Two protons and five neutrons in the 0d5/2 shell with an attraction in J = 4 pairs alone: bounds on the lowest I = 5/2, T = 3/2 level

Two protons and five neutrons occupy one j = 5/2 orbit, a finite basis of 12 states. In MeV,
H = −n₄,
where n_J counts the pairs of angular momentum J = 0, …, 5 (isospin 1 for even J, 0 for odd). The lowest level thus has as many J = 4 pairs as its quantum numbers permit. Bound E, the lowest of the two levels with total spin I = 5/2 and isospin T = 3/2.

Bounds are rounded outwards (lower ones down, upper ones up). Gaps and percentages come from the printed numbers.

⟨H⟩ depends only on the mean n_J ≥ 0, so minimizing it under any conditions that every state obeys bounds E from below. There are 7·6/2 = 21 pairs, so E ≥ 21·(−1) = −21. Written as a sum over pairs, T² fixes Y = n₀ + n₂ + n₄ at T(T + 1)/2 + 3·7·5/8 = 15. Likewise I² fixes X = 2 n₁ + 6 n₂ + 12 n₃ + 20 n₄ + 30 n₅ at I(I + 1) + 7·5·j(j + 1) = 35/4 + 1225/4 = 315. These sum rules give −15.00, at n₁ = 57/10, n₃ = 3/10 and n₄ = 15.

The square of the rank-k multipole operator (k = 2, …, 5) can't be negative. Recoupled into pairs, it is G_k = 7 + 2 Σ R_k(J) n_J ≥ 0, with R_k(J) = −6(−1)^J{5/2 5/2 J; 5/2 5/2 k} (a 6j symbol). The isovector one (k ≥ 1) is G′_k = 21 + 2 (Σ_(J even) − 3 Σ_(J odd)) R_k(J) n_J ≥ 0. The five holes form pairs too. In a channel of w = 2J + 1 (singlet) or 3(2J + 1) (triplet) states, reordering the operators counts h_J = n_J + w(1 − 2·7/12) ≥ 0 of them, so n₀ ≥ 1/2, n₁ ≥ 1/2, n₂ ≥ 5/2, n₃ ≥ 7/6, n₄ ≥ 9/2 and n₅ ≥ 11/6. The SO(5) quasi-spin Casimir gives n₀ = [(7 − v)(11 − v)/4 + t(t + 1) − 15/4]/6 at seniority v and reduced isospin t. State counting allows (v, t) = (1, 1/2) and (3, 1/2), with n₀ = 2 and 5/6, so 5/6 ≤ n₀ ≤ 2.

Of these 17 inequalities the minimum violates nine. Each step imposes the violated one that raises the bound most. Only the closest runners-up are named, and bounds come from the unrounded minima.
1. G₃ = 7 − (210 n₀ + 66 n₁ − 87 n₂ − 79 n₃ + 95 n₄ − 25 n₅)/105 is −9.93 there. Imposing G₃ ≥ 0 gives E ≥ −12.30, at n₁ = 21/11, n₂ ≈ 2.71, n₃ = 45/11 and n₄ ≈ 12.29. In its place, n₂ ≥ 5/2 would give −12.50, n₅ ≥ 11/6 would give −12.59 and G′₂ (which was −16) would give −14.01.
2. Imposing n₅ ≥ 11/6 gives E ≥ −10.80, at n₁ = 171/55, n₂ = 324/77, n₃ ≈ 1.06, n₄ = 831/77 and n₅ = 11/6. In its place, G₂ (which was −5.6) would give −11.12, n₀ ≥ 5/6 would give −11.84 and n₀ ≥ 1/2 would give −12.02.
3. Imposing n₀ ≥ 5/6 gives E ≥ −10.34, at n₀ = 5/6, n₁ ≈ 1.973, n₂ ≈ 3.829, n₃ ≈ 2.194, n₄ = 796/77 and n₅ = 11/6. In its place, n₀ ≥ 1/2 would give −10.52.
Now all 17 hold. The linear program's multipliers give a certificate, in which no term after the first is negative in this sector. Using Σ n_J = 21,
H = −796/77 + (3/11) G₃ + (9/11) h₅ + (6/11) (n₀ − 5/6) − (19/77) (Y − 15) − (29/770) (X − 315) ≥ −796/77.
Leaving out one group at a time, the linear program falls to −11.25 without the odd-rank G_k, to −10.59 without the hole pairs and to −10.52 without seniority, and can spare the G′_k or the even-rank G_k.

Trial states in this sector bound E from above. The one of seniority 1, with n_J ≈ 2.00, 0.86, 4.64, 2.00, 8.36, 3.14, gives E ≤ −8.35. One of greatest G₂, with n_J ≈ 1.77, 1.11, 5.09, 1.52, 8.14, 3.38, gives E ≤ −8.13. The best I = 5/2, T = 3/2 vector in 9 determinants (60 ms), with n_J ≈ 1.29, 0.78, 4.97, 2.66, 8.75, 2.56, gives E ≤ −8.74. The best vector's excess of 1.60 MeV over −10.34 comes from the certificate's terms (multiplier times value in the unrounded state), led by (3/11)·2.75 for G₃ (47%), (9/11)·0.727 for h₅ (37%) and (6/11)·0.452 for (n₀ − 5/6) (15%). The other 1% is rounding.

For O of the form a†a†a† (T1) or a†a†a (T2), the three-body terms of O†O + OO† ≥ 0 cancel, which leaves 25 matrix conditions on the n_J, of size ≤ 6. Step 3 violates five, above all T2 at rank 1/2 and isospin 1/2. That one implies −138 n₀ − 51 n₁ + 185 n₂ + 121 n₃ − 96 n₄ + 37 n₅ ≥ 0, where step 3 has −166, and this cut alone gives −10.02. With all 25, a minimum (uncertified) has n_J ≈ 0.83, 1.50, 4.31, 2.55, 9.86, 1.95.
conditions | E ≥ | gap | time
sum rules | −15.00 | 626% | <1 ms
linear program | −10.34 | 160% | 2 ms
+ T1 | −10.24 | 150% | 20 ms
+ T2 | −9.86 | 112% | 40 ms
Gaps to the upper bound are shares of the 1 MeV spread of the pair energies. So −9.86 ≤ E ≤ −8.74 MeV, with the lower bound from the T2 row, whose own certificate isn't printed.

Adding ⟨H⟩ ≤ −8.74 and extremizing each n_J encloses its mean in the true lowest state.
J | linear program | + T1, T2
0 | 0.83 to 2.00 | 0.83 to 2.00
1 | 0.50 to 2.38 | 0.50 to 1.80
2 | 3.33 to 5.43 | 4.21 to 5.43
3 | 1.16 to 3.67 | 1.34 to 3.19
4 | 8.74 to 10.34 | 8.74 to 9.86
5 | 1.83 to 3.20 | 1.86 to 3.00